The saturation field of the Hubbard model on a chain with four-rings, pentagons and four sites per cell

Spin-½ electrons move on an infinite one-dimensional lattice with sites A, B, C and D in each cell. Each cell's bonds, with the far end's cell offset in brackets, are of four types:
  α: A–C, B–C
  β: A–D, B–D
  γ: C–D(1)
  δ: D–A(1), D–B(1)
Coordination numbers are 3 for A, B and C, and 5 for D.

  H = −Σ_bonds t T_ij + Σ_sites U d_i,

with T_ij = Σ_σ (c†_iσ c_jσ + h.c.), n_i = n_i↑ + n_i↓ and d_i = n_i↑ n_i↓. Here t = 1 and U = 16. There is n = 1 electron per site. A field adds −ω times the total Sᶻ. What is the least ω = ω_c at which the state with all spins up is a ground state?

Bounds are rounded outwards (lower ones down, upper ones up), and Lanczos's values of Δ up; a tiny safety margin can shift even round values. Percentages come from the printed bounds.

A lower bound on ω_c. The polarized state cannot hop, and is an eigenstate of H with energy 0 per site. If one flipped spin changes H by Δ, a dilute gas of them wins for ω < −Δ. Apply −S⁻_A − S⁻_B + 2 S⁻_D, summed over the cells R with phase exp(ikR) at k = 0. Lanczos's recursion from this state has the diagonal elements 0, 16, 16, 16, ≈15.211 and squared couplings 14, 17, 1052/119, ≈11.106. Numbers marked ≈ are rounded from exact fractions, which the later steps use. Two vectors give Δ = 8 − √(64 + 14) ≤ −0.8317, and further ones −0.8818, −0.8835 and −0.8836.
A larger basis has every configuration, up to translation, that H reaches in a few steps from a flip within one site. With 154 of them, the lowest Δ is about −0.884 at k = 0, −0.885 at π/6, −0.882 at π/3, −0.858 at π/2, −0.809 at 2π/3, −0.739 at 5π/6 and −0.691 at π. At k = π/6 the proved bounds are:
steps | configurations | ω_c is at least
1 | 18 | 0.8338
2 | 46 | 0.8844
3 | 70 | 0.8853
Going on to 262 configurations adds nothing at this precision.
The flip can also fall apart. A hole at k = π/3 changes H by at most −2.9999, and a distant down electron at k = 0 by at most 12.3666, which together prove nothing.

An upper bound. Spread the terms of one cell of H − ωSᶻ − μ Σ n_i over equivalent places in a cluster operator h, or in several (I, II, …). The whole is then a positive sum of symmetric copies of these, so if all spins up is lowest in each, it is an exact ground state. The table has the least ω for which this was proved, with each type of term's total shared equally and with the shares optimized. In equal sharing, each of several clusters counts once for every symmetric copy that it has per cell. The equivalent sites are A ~ B. Sites are named by position, so B1 is site B of cell 1.
row | sites | bonds | equal weights | optimized | excess over 0.8853 | seconds
(a) | A0 D0; A0 C0; D0 A1; C0 D1 | 1β; 1α; 1δ; 1γ | 3.136 | 2.771 | 213% | 0.2
(b) | A0 C0 D0; C0 D1 A2 | 1α 1β; 1γ 1δ | 2.465 | 2.124 | 140% | 0.2
(c) | A0 C0 D0 A1; C0 A1 B1 D1 | 1α 1β 1δ; 2β 1γ | 2.352 | 1.949 | 120% | 0.4
(d) | D0 A1 C1 D1; A0 B0 C0 D1 | 1α 1β 1δ; 2α 1γ | 3.336 | 1.531 | 73% | 0.5
(e) | A0 C0 D0 A1 D1 | 1α 2β 1γ 1δ | 2.106 | 1.470 | 66% | 0.2
(f) | D0 A1 C1 D1 D2 | 1α 1β 1γ 1δ | 1.753 | 1.503 | 70% | 0.3
(g) | C0 D0 A1 B1 C1 D1 | 2α 2β 1γ 2δ | 1.510 | 1.352 | 53% | 0.9
(h) | D0 A1 B1 C1 D1 D2 | 2α 2β 1γ 2δ | 1.564 | 1.321 | 49% | 0.9
(i) | A0 B0 C0 D0 A1 B1 D1 | 2α 4β 1γ 2δ | 1.670 | 1.155 | 30% | 3
(j) | D0 A1 B1 C1 D1 A2 D2 | 2α 3β 1γ 3δ | 1.302 | 1.156 | 31% | 3

Row (b), with sites numbered from 1 as listed, has bonds α 12, β 13 in I and γ 12, δ 23 in II. At ω = 2.13 and μ = 8.001, take
  h on I = −2 T_12 − 2 T_13 + 25.263 d_1 + 10.812 d_2 − 0.316 d_3 − 12.632 n_1 − 5.405 n_2 + 0.158 n_3 − 2.444 Sᶻ_1 − 1.288 Sᶻ_2 − 0.926 Sᶻ_3.
  h on II = −T_12 − 2 T_23 + 6.737 d_3 + 5.188 d_1 + 16.316 d_2 − 3.37 n_3 − 2.596 n_1 − 8.159 n_2 − 1.816 Sᶻ_3 − 0.842 Sᶻ_1 − 1.204 Sᶻ_2.
All spins up has −20.208 and −16.056. With Sᶻ lower by ½, 1, 3/2, … the lowest levels exceed that by about 0.002, 0.004, 0.71, 0.95, 3.69, 4.66 on I; 2.72, 0.004, 2.87, 0.96, 5.41, 3.86 on II. So ω_c ≤ 2.13. The table's 2.124 has a separate certificate, not shown, with less rounded coefficients.

Row (c) has bonds α 12, β 13, δ 34 in I and β 24 34, γ 14 in II. At ω = 1.96 and μ = 7.306, take
  h on I = −2 T_12 − 2 T_13 − 2 T_34 + 23.291 d_1 + 8.709 d_4 + 0.829 d_2 + 16.135 d_3 − 10.951 n_1 − 3.661 n_4 + 0.279 n_2 − 7.373 n_3 − 2.303 Sᶻ_1 − 1.609 Sᶻ_4 − 1.264 Sᶻ_2 − 1.569 Sᶻ_3.
  h on II = −T_14 + 15.171 d_1 − 0.135 d_4 − 7.585 n_1 + 0.067 n_4 − 0.008(Sᶻ_2 + Sᶻ_3)/2 − 0.696 Sᶻ_1 − 0.391 Sᶻ_4.
All spins up has −25.0785 and −8.0655. The levels exceed that by about 0.007, 0.008, 0.12, 0.52, 2.24, 3.07, 5.45, 6.75 on I; 0.001, 0.003, 0.005, 0.007, 0.009, 0.01, 0.70, 1.10 on II. So ω_c ≤ 1.96. The table's 1.949 has a separate certificate.

Row (g) has bonds α 35 45, β 36 46, γ 16, δ 23 24. At ω = 1.36 and μ = 8, take
  h = −2(T_35 + T_45)/2 − 2(T_36 + T_46)/2 − T_16 − 2(T_23 + T_24)/2 + 32(d_3 + d_4)/2 + 8.28 d_1 + 7.72 d_5 + 4.772 d_2 + 11.228 d_6 − 16(n_3 + n_4)/2 − 4.14 n_1 − 3.86 n_5 − 2.386 n_2 − 5.614 n_6 − 2.72(Sᶻ_3 + Sᶻ_4)/2 − 0.611 Sᶻ_1 − 0.749 Sᶻ_5 − 0.602 Sᶻ_2 − 0.758 Sᶻ_6.
All spins up has −34.72. The levels exceed that by about 2.27, 0.005, 2.37, 0.23, 2.77, 0.69, 3.72, 1.63, 5.30, 3.37, 7.03, 5.44. So ω_c ≤ 1.36. The table's 1.352 has a separate certificate.

Row (h) has bonds α 24 34, β 25 35, γ 46, δ 12 13. At ω = 1.33 and μ = 8, take
  h = −2(T_24 + T_34)/2 − 2(T_25 + T_35)/2 − T_46 − 2(T_12 + T_13)/2 + 32(d_2 + d_3)/2 + 16 d_4 + 8.052 d_1 + 8.052 d_5 − 0.104 d_6 − 16(n_2 + n_3)/2 − 8 n_4 − 4.026 n_1 − 4.026 n_5 + 0.052 n_6 − 2.66(Sᶻ_2 + Sᶻ_3)/2 − 1.33 Sᶻ_4 − 0.492 Sᶻ_1 − 0.493 Sᶻ_5 − 0.345 Sᶻ_6.
All spins up has −34.66. The levels exceed that by about 0.002, 0.004, 0.02, 0.06, 0.26, 0.30, 1.31, 1.61, 2.99, 3.27, 4.96, 5.32. So ω_c ≤ 1.33. The table's 1.321 has a separate certificate.

Row (i) is best, and equal weights reach only 1.302. Result: 0.8853 ≤ ω_c ≤ 1.155. So no larger complex can lie more than 0.2697 per flip below the best of the trial states. The upper bound comes from row (i), by a separate certificate that is not shown.